Barta bounds for the 3dδ level of NH⁷⁺ at R = 2.5

An electron in ℝ³ has H = −½Δ − 7/r_A − 1/r_B in atomic units, with A and B fixed 2.5 apart. With ξ = (r_A+r_B)/2.5 and η = (r_B−r_A)/2.5, 3dδ is ρ²e^(2iφ)f(ξ)g(η), in cylindrical ρ and φ, where f has no node and g has no node. We enclose its energy E without any integral.

Bounds are rounded outwards (lower ones down, upper ones up). Gaps come from the printed bounds.

The atomic ψ = ρ²e^(2iφ)exp(−(7/3)r_A) has Hψ/ψ = −49/18 − 1/r_B, which has no floor. With both cusps, ρ²e^(2iφ)exp(−(7/3)r_A − (1/3)r_B) has Hψ/ψ = −25/9 − (7/9)cos θ, where AB subtends θ at the electron, so −32/9 ≤ E ≤ −2.

For E = −(8/25)p², 2r_Ar_B(H−E) acts on fg as the sum of
X = −(ξ²−1)∂² − 6ξ∂ + p²(ξ²−1) − 20ξ and Y = −(1−η²)∂² + 6η∂ + p²(1−η²) − 15η.
X's lowest eigenvalue α and Y's lowest β grow with p and cancel at 3dδ, so α + β ≥ 0 at some p proves E ≥ −(8/25)p². By Barta's inequality they lie within the ranges of Xf/f and Yg/g for positive trial functions.

From below, take p = 3.12, t = (ξ−1)/(ξ+1) in [0,1), and f = (ξ+1)^(0.21) e^(−3.12ξ)h(t). Then Xf/f has the term (6.24×3.21 − 20)ξ ≥ 0.0304, and the rest is −1.9404 − 0.4641t − [t(1−t)²h″ + (3 − 14.06t − 1.42t²)h′]/h. Put h = exp(∫v dt) with v = 0.03. That makes the rest
−2.0304 − 0.0432t + 0.0444t² − 0.0009t³,
whose turning and end values are −2.0304 at t = 0, −2.0410 at 0.49 and −2.0301 at 1. Adding the ξ term's 0.0304, α ≥ −2.011.
Put g = exp(∫v dη) with v = 2.55 + 0.39η. Then Yg/g = 9.7344 − 15η − 9.7344η² − (1−η²)(6.8925 + 1.989η + 0.1521η²) + 6η(2.55 + 0.39η)
= 2.8419 − 1.689η − 0.654η² + 1.989η³ + 0.1521η⁴,
whose turning and end values are 2.0400 at η = −1, 3.2947 at −0.44, 2.0396 at 0.63 and 2.6400 at 1. So β ≥ 2.039, α + β ≥ 0.028, and E ≥ −(8/25)(3.12)² ≥ −3.116. Here and below, coefficients are shown rounded, but each step and value uses the exact ones.

From above, take p = 3.09, and f = (ξ+1)^(0.23) e^(−3.09ξ)h(t). Then Xf/f has the term (6.18×3.23 − 20)ξ ≤ −0.0386, and the rest is −2.1114 − 0.5129t − [t(1−t)²h″ + (3 − 13.9t − 1.46t²)h′]/h. Put h = exp(∫v dt) with v = 0.03. That makes the rest
−2.2014 − 0.0968t + 0.0456t² − 0.0009t³,
which runs from −2.2014 at t = 0 to −2.2535 at 1. Adding the ξ term's −0.0386, α ≤ −2.240.
Put g = exp(∫v dη) with v = 2.73 + 0.12η. Then Yg/g = 9.5481 − 15η − 9.5481η² − (1−η²)(7.5729 + 0.6552η + 0.0144η²) + 6η(2.73 + 0.12η)
= 1.9752 + 0.7248η − 1.2696η² + 0.6552η³ + 0.0144η⁴,
whose turning and end values are −0.6600 at η = −1, 2.1047 at 0.43, 2.0836 at 0.82 and 2.1000 at 1. So β ≤ 2.105, α + β ≤ −0.135, and E ≤ −(8/25)(3.09)² ≤ −3.055.

At p = 3.12, α's floor −2.011 becomes −2.38 without the coefficient 0.03. At p = 3.12, β's floor 2.039 becomes −12.66 without the coefficient 2.55 and −0.30 without the coefficient 0.39. Without (ξ+1)^(0.21), Xf/f would fall like −1.28ξ and give no bound.

Tuning p and the polynomials in the two exponents, of the listed degrees in t and η, gives these bounds on E. It starts from a fit to the finite-difference results below. The slack is how far the floors lie under α and β at the true p.
degrees | lower | upper | gap/(−E) | slack under α, β | time
0, 0 | −8.93 | −1.18 | 251% | 0.4, 17 | 3 ms
0, 1 | −3.56 | −3.05 | 17% | 0.4, 2 | 40 ms
1, 2 | −3.108 | −3.080 | 0.91% | 0.0004, 0.2 | 60 ms
1, 3 | −3.0884 | −3.0827 | 0.18% | 0.0004, 0.03 | 60 ms
2, 4 | −3.08463 | −3.08417 | 0.015% | 2×10⁻⁵, 0.002 | 60 ms
3, 6 | −3.0842796 | −3.0842732 | 0.00021% | <10⁻⁶, 3×10⁻⁵ | 0.1 s

Finite differences, uncertified, give E ≈ −3.08428 and α = −β ≈ −2.139. At degree 2, the best Yg/g touches its floor at −1.00 (weight 0.06) and 0.63 (weight 0.94), the weights being the Lagrange multipliers of the search for the highest floor. As a distribution these have ⟨η⟩ = 0.53 and ⟨η²⟩ = 0.43, against the true 0.57 and 0.38.